Three electrons on a ring with a barrier

Three electrons (ħ = m = 1) move in the continuum on a ring of circumference 6, with −3 ≤ x ≤ 3, in the potential v(x) = 0.5χ[−0.5, 0.5], where χ is 1 on its interval and 0 elsewhere. They have the softened Coulomb repulsion w(r) = 0.5/√(r² + 0.0625) along the chord r = (6/π)|sin(πΔx/6)|. E is the lowest doublet without flux. What does a flux Φ of half a quantum do?

Bounds, including those on w and one-electron levels, are rounded outwards (lower ones down, upper ones up). Gaps come from the printed numbers.

The lowest one-electron levels are:
Φ | orbital | free wavenumber | energy to first order in v | certified at least
0 | 1 | 0 | 0 + 0.083 | 0.060
0 | 2, 3 | ±(1/3)π | 0.548 + 0.083 ± 0.069 | 0.561, 0.703
0 | 4, 5 | ±(2/3)π | 2.193 + 0.083 ± 0.034 | 2.239, 2.321
½ | 1, 2 | ±(1/6)π | 0.137 + 0.083 ± 0.080 | 0.140, 0.275
½ | 3, 4 | ±(1/2)π | 1.234 + 0.083 ± 0.053 | 1.262, 1.380
Dropping w gives E ≥ 2 × 0.060 + 0.561 = 0.681, and w ≥ w(6/π) ≥ 0.259 for each of three pairs raises that to 1.458.

A preliminary trial state gives E ≤ 2.08. Bazley's inequality w ≥ P[P(w + c)⁻¹P]⁻¹P − c holds for any projection P and shift c > 0. If P keeps the orbital products with energy under the cutoff 2.08 + 3c, all others stay at or above 2.08, and a finite matrix gives the bound. Projected singly, the pairs in the orbitals (1,1,2), even or odd under exchange, would trade means for harmonic means:
pair | number | ⟨w⟩ | 1/⟨1/(w + 0.2)⟩ − 0.2
(1,1) even | 1 | 0.593 | 0.443
(1,2) odd | 1.5 | 0.574 − 0.251 ≈ 0.323 | 0.309
(1,2) even | 0.5 | 0.574 + 0.251 ≈ 0.825 | 0.627
First order is about 0.681 + 0.593 + 1.5 × 0.323 + 0.5 × 0.825 ≈ 2.171. The cutoff 2.68 keeps ten doublets and gives 1.962. The best trial state's main configurations in the first eight orbitals have these uncertified weights.
orbitals | energy | in that matrix's lowest state | in the best trial state
(1,1,2) | 2 × 0.060 + 0.561 = 0.681 | 0.9740 | 0.9441
(2,3,3) | 0.561 + 2 × 0.703 = 1.967 | 0.0153 | 0.0239
(1,2,3) | 0.060 + 0.561 + 0.703 = 1.324 | 0.0100 | 0.0144
(1,2,5) | 0.060 + 0.561 + 2.321 = 2.942 | left out | 0.0072
(1,3,4) | 0.060 + 0.703 + 2.239 = 3.002 | left out | 0.0065
(1,1,4) | 2 × 0.060 + 2.239 = 2.359 | 0.0007 | 0.0010
(2,4,4) | 0.561 + 2 × 2.239 = 5.039 | left out | 0.0008
all others | – | under 0.0005 | 0.0021

Rayleigh–Ritz gives upper bounds, and gaps are relative to w's effect, 1.39.
c | cutoff | states | lower | upper | gap | time
0.2 | 2.68 | 10 | 1.96 | 2.13 | 12% | 20 ms
1 | 5.08 | 31 | 2.045 | 2.082 | 2.7% | 30 ms
3 | 11.08 | 120 | 2.0665 | 2.0729 | 0.46% | 40 ms
7 | 23.08 | 378 | 2.0707 | 2.0718 | 0.079% | 80 ms
15 | 47.08 | 1092 | 2.07141 | 2.07157 | 0.012% | 0.60 s
So 2.07141 ≤ E ≤ 2.07157. The trial state has ⟨Σw⟩ ≈ 1.30 and largest natural occupations 1.928, 0.993, 0.062, 0.009.

The same method encloses the other states.
state | bound without w | main orbitals and weight | lower | upper | minus E
lowest quartet at Φ = 0 | 1.324 | (1,2,3), over 99% | 2.3910436 | 2.3910526 | [0.3194736, 0.3196426]
lowest doublet at Φ = ½ | 0.555 | (1,1,2), 94% | 1.94939 | 1.94955 | [−0.12218, −0.12186]
lowest quartet at Φ = ½ | 1.677 | (1,2,3), over 99% | 2.7403392 | 2.7403476 | [0.6687692, 0.6689376]
The flux lowers the ground state by between 0.12186 and 0.12218. The ground state is a doublet at both fluxes.

Other repulsions give:
w | ground state at Φ = 0 | at Φ = ½ | shift
0.05/√(r² + 0.0625) | doublet [0.83027, 0.83029] | doublet [0.70494, 0.70496] | [−0.12535, −0.12531]
0.125/√(r² + 0.0625) | doublet [1.04795, 1.04803] | doublet [0.92351, 0.92359] | [−0.12452, −0.12436]
0.25/√(r² + 0.0625) | doublet [1.40038, 1.40060] | doublet [1.27714, 1.27736] | [−0.12346, −0.12302]
0.75/√(r² + 0.0625) | doublet [2.70437, 2.70522] | doublet [2.58230, 2.58313] | [−0.12292, −0.12124]